Consistent marginals for the spin-(½, 1) XXZ chain

Each cell n ∈ ℤ has spins aₙ and bₙ of lengths ½ and 1 (ħ = 1), and

H = Σₙ [aˣₙbˣₙ + aʸₙbʸₙ + bˣₙaˣₙ₊₁ + bʸₙaʸₙ₊₁ + 2 (aᶻₙbᶻₙ + bᶻₙaᶻₙ₊₁)].

Bound the ground-state energy per cell, e, by requiring a cluster's density matrix to look translation invariant.

Gaps and percentages come from the printed, rounded numbers, unless stated otherwise.

On the consecutive sites a₁, b₁, a₂, b₂ (written a₁…b₂), sharing each term equally among its copies gives

K = (1/2) (aˣ₁bˣ₁ + aʸ₁bʸ₁ + aˣ₂bˣ₂ + aʸ₂bʸ₂) + bˣ₁aˣ₂ + bʸ₁aʸ₂ + aᶻ₁bᶻ₁ + aᶻ₂bᶻ₂ + 2 bᶻ₁aᶻ₂,

whose translates add up to H. The sectors of K begin at −2.130 for total Sᶻ = 0 (10 states), −2.34592 for ±1 (8), −1.326 for ±2 (4) and 2 for ±3 (1). So e ≥ −2.3460 (bounds are verified and rounded outwards). Averaged over translations, the true state has the same reduced density matrix (marginal) on a₁b₁ and a₂b₂, and minimizing ⟨K⟩ under that condition raises the bound to −2.2609. To see what matters, each row below requires one more operator to have the same mean on all its copies in the cluster. Each was picked for its gain and simplicity, from up to 13 tried at that step.

operator | copies' means in the previous optimal density matrix | e ≥ | part of the full gain so far | lost if only this row is dropped (from unrounded values)
aˣₙbˣₙ + aʸₙbʸₙ | −0.42, −0.18 | −2.3138 | 38% | 9%
aᶻₙbᶻₙ | −0.458, −0.411 | −2.2784 | 79% | 48%
(bᶻₙ)² | 0.929, 0.966 | −2.2609 | 100% | 21%

The multipliers of these conditions add terms that cancel between translates. Rounded, they give the certificate

K′ = 0.25 (aˣ₁bˣ₁ + aʸ₁bʸ₁) + 0.75 (aˣ₂bˣ₂ + aʸ₂bʸ₂) + bˣ₁aˣ₂ + bʸ₁aʸ₂ + 2 aᶻ₂bᶻ₂ + 2 bᶻ₁aᶻ₂ − 0.75 (bᶻ₁)² + 0.75 (bᶻ₂)².

On |½, 1, ½, −1⟩, |½, 1, −½, 0⟩, |½, 0, ½, 0⟩, |½, 0, −½, 1⟩, |½, −1, ½, 1⟩, |−½, 1, ½, 0⟩, |−½, 1, −½, 1⟩, |−½, 0, ½, 1⟩ the matrix is [[0, 0.375√2, 0, 0, 0, 0, 0, 0], [0.375√2, −1.75, 0.5√2, 0, 0, 0, 0, 0], [0, 0.5√2, 0, 0.375√2, 0, 0.125√2, 0, 0], [0, 0, 0.375√2, −0.25, 0.5√2, 0, 0.125√2, 0], [0, 0, 0, 0.5√2, 0, 0, 0, 0.125√2], [0, 0, 0.125√2, 0, 0, 0.25, 0.375√2, 0], [0, 0, 0, 0.125√2, 0, 0.375√2, −2, 0.5√2], [0, 0, 0, 0, 0.125√2, 0, 0.5√2, 1.75]]. The sectors of K′ begin at −2.258 for total Sᶻ = 0, −2.26643 for ±1, −2.239 for ±2 and 2 for ±3. So e ≥ −2.2665. The last row's −2.2609 uses the multipliers before rounding, in a separate certificate.

On a₁…a₃, equal shares give −2.3861, and equal marginals on a₁b₁a₂ and a₂b₂a₃ give −2.2485.

operator | copies' means in the previous optimal density matrix | e ≥ | part of the full gain so far | lost if only this row is dropped (from unrounded values)
aˣₙbˣₙ + aʸₙbʸₙ | −0.48, −0.30 | −2.3686 | 13% | 18%
aᶻₙbᶻₙ | −0.452, −0.385 | −2.3224 | 46% | 7%
aᶻₙ(bᶻₙ)²aᶻₙ₊₁ | 0.174, 0.210 | −2.2785 | 78% | under 0.1%
bˣₙaˣₙ₊₁ + bʸₙaʸₙ₊₁ | −0.22, −0.39 | −2.2598 | 92% | 18%
bᶻₙaᶻₙ₊₁ | −0.414, −0.452 | −2.2506 | 98% | 7%

Rounded, the multipliers of these conditions give

K″ = 0.25 (aˣ₁bˣ₁ + aʸ₁bʸ₁) + 0.75 (aˣ₂bˣ₂ + aʸ₂bʸ₂) + 0.75 (bˣ₁aˣ₂ + bʸ₁aʸ₂) + 0.25 (bˣ₂aˣ₃ + bʸ₂aʸ₃) + 2 aᶻ₂bᶻ₂ + 2 bᶻ₁aᶻ₂.

The multiplier of aᶻₙ(bᶻₙ)²aᶻₙ₊₁ rounds to zero. The sectors of K″ begin at −2.25474 for total Sᶻ = ±½, −2.223 for ±3/2, −2.177 for ±5/2 and 2 for ±7/2. So e ≥ −2.2548. The last row's −2.2506 uses the multipliers before rounding, and the full −2.2485 uses all the conditions, in separate certificates.

Matrix-product states of bond dimension χ give e ≤ −2.2448 (χ = 2), −2.246013 (χ = 4) and −2.246024 (χ = 8 to 32). The best product state found has −2.000000, so the correlation energy is about 0.246024. The table's three lower bounds impose no condition, equal means for the terms of H, and equal marginals. The gap from the third to −2.246024 is given relative to the correlation energy.

best cluster tried of each length | states | no condition | terms of H | marginals | gap | time
b₁a₂b₂ | 18 | −2.303 | −2.303 | −2.303 | 23% | 0.04 s
a₁…b₂ | 36 | −2.3460 | −2.2784 | −2.2609 | 6.0% | 0.06 s
a₁…a₃ | 72 | −2.3861 | −2.2506 | −2.2485 | 1.0% | 0.07 s
a₁…b₃ | 216 | −2.309 | −2.2498 | −2.24684 | 0.33% | 0.2 s
b₁…b₄ | 648 | −2.266 | −2.2483 | −2.246091 | 0.027% | 2 s

Hence −2.246091 ≤ e ≤ −2.246024. The lower bound comes from the marginals on b₁…b₄, by a separate certificate that is not printed. On b₁…b₄, operators outside H close 97% of the gap left at −2.2483.

uncertified mean | optimum on 4 spins | on 7 | trial state
aˣₙbˣₙ + aʸₙbʸₙ | −0.264 | −0.241 | −0.241
bˣₙaˣₙ₊₁ + bʸₙaʸₙ₊₁ | −0.265 | −0.241 | −0.241
aᶻₙbᶻₙ | −0.432 | −0.441 | −0.441
bᶻₙaᶻₙ₊₁ | −0.434 | −0.441 | −0.441
(bᶻₙ)² | 0.932 | 0.942 | 0.942

The optimum has entropy 1.05 bits on a₁…b₂ but 1.40 on a₁b₁, a drop that no translation-invariant state can have. On b₁…b₄ the drop is 0.068 bits.

With coefficient g on O = aᶻₙbᶻₙ + bᶻₙaᶻₙ₊₁, equal marginals within a₁…b₃ and freshly optimized trial states with χ ≤ 16 give:

g | e ≥ | e ≤ | product state | gap | ⟨O⟩ at the optimum | in the trial state
0.5 | −1.310 | −1.288 | −1.000 | 7.6% | −0.278 | −0.292
1 | −1.4626 | −1.4540 | −1.0000 | 1.9% | −0.487 | −0.445
2 | −2.24684 | −2.246024 | −2.000000 | 0.33% | −0.880 | −0.882
3 | −3.16584 | −3.16569 | −3.00000 | 0.091% | −0.945 | −0.946
4 | −4.124661 | −4.124626 | −4.000000 | 0.028% | −0.969 | −0.969